Relaxation rate of a birth–death process with stimulated and spontaneous emission

A count n = 0, 1, 2, … rises by one at rate b(n) = (n + 1) (stimulated and spontaneous emission) and falls by one at rate d(n) = 2n + 12n²/(n² + 9) (decay + sigmoidal predation). Bound the generator's gap Δ, with no cut-off on n.

Bounds are rounded outwards (lower ones down, upper ones up), and the constant B in Hardy's inequality is rounded up. Percentages come from the printed bounds.

For any observable f, the differences f(n+1) − f(n) decay under a tridiagonal matrix whose row n is −d(n), a(n) = b(n) + d(n+1), −b(n+1). Constants drop out, so its lowest level is Δ. A positive trial vector with successive ratios v(n) gives Chen's Barta-type bound Δ ≥ inf κ(n), κ = a(n) − d(n)/v(n−1) − b(n+1)v(n).
With v = 1, κ = (n⁴ + 2n³ + 19n² + 234n + 198)/[(n² + 9)(n² + 2n + 10)], and runs 2.2, 227/65, 43/13, 2.68, 2.14, 151/85, …. Its infimum is the limit n → ∞, so Δ ≥ 1.
With v = 21/20, κ = (19n⁵ + 656n⁴ + 1597n³ + 9924n² + 99234n + 79380)/[420(n² + 9)(n² + 2n + 10)], and runs 2.1, 3.49, 3.47, 3.00, 2.59, 2.32, 2.17, 2.08, 2.04, 2.03, 2.04, 2.05, …. Its least value is at n = 9, so Δ ≥ 2.03.

From π(n+1)/π(n) = b(n)/d(n+1), the equilibrium π runs 0.704, 0.220, 0.057, 0.014, 0.0036, …, with median 0. Hardy's inequality gives Δ ≥ 1/(4B), where B is the largest product of a tail's probability and the resistance Σ1/(πb) between it and the median. From the unrounded π, the largest is 0.2964 × 1.421 for n ≥ 1. So Δ ≥ 1/(4 × 0.422) ≥ 0.592.

To force κ ≥ x, take p(n) = b(n+1)v(n) from the pivots p(n) = a(n) − x − b(n)d(n)/p(n−1):
n | b | d | a | p at x = 2.67, rounded down | at 2.68, up
0 | 1 | 0 | 4.2 | 1.53 | 1.52
1 | 2 | 3.2 | 126/13 | 2.83 | 2.81
2 | 3 | 100/13 | 15 | 4.17 | 4.11
3 | 4 | 12 | 19.68 | 5.49 | 5.33
4 | 5 | 15.68 | 405/17 | 6.87 | 6.44
5 | 6 | 320/17 | 27.6 | 8.49 | 7.39
6 | 7 | 21.6 | 903/29 | – | 8
7 | 8 | 700/29 | 2520/73 | – | 7.71
8 | 9 | 1936/73 | 37.8 | – | 4.17
9 | 10 | 28.8 | 4470/109 | – | −30.7
As p(5) ≥ (6/5)b(6), continue with v = 6/5. Then κ(6 + j) − 2.67 ≥ (40j⁵ + 1259j⁴ + 16534j³ + 106989j² + 383994j + 679590)/[300(j² + 12j + 45)(j² + 14j + 58)] ≥ 0, so Δ ≥ 2.67. The pivot −30.7 shows that a finite block has a level at or below 2.68, so Δ ≤ 2.68.

The same two tests, with x optimized:
pivots kept | tail v | Δ ≥ | Δ ≤ | width over the best upper bound | seconds
2 | 11/10 | 2.53 | 3.22 | 26% | 0.1
4 | 11/10 | 2.6726 | 2.768 | 3.6% | 0.1
6 | 11/10 | 2.67635 | 2.694 | 0.66% | 0.1
9 | 11/10 | 2.67639 | 2.6780 | 0.060% | 0.1
11 | 11/10 | 2.67640 | 2.67674 | 0.013% | 0.1
13 | 11/10 | 2.67641 | 2.67649 | 0.0030% | 0.1
15 | 11/10 | 2.67641 | 2.67644 | 0.0011% | 0.1

So 2.67641 ≤ Δ ≤ 2.67644, a width of 0.0011% of the upper bound. Hardy reaches 22% of that bound, and v = 21/20 reaches 76%. The test function n has ⟨b⟩/Var n ≈ 1.40/0.517, about 1.01 times that bound (uncertified).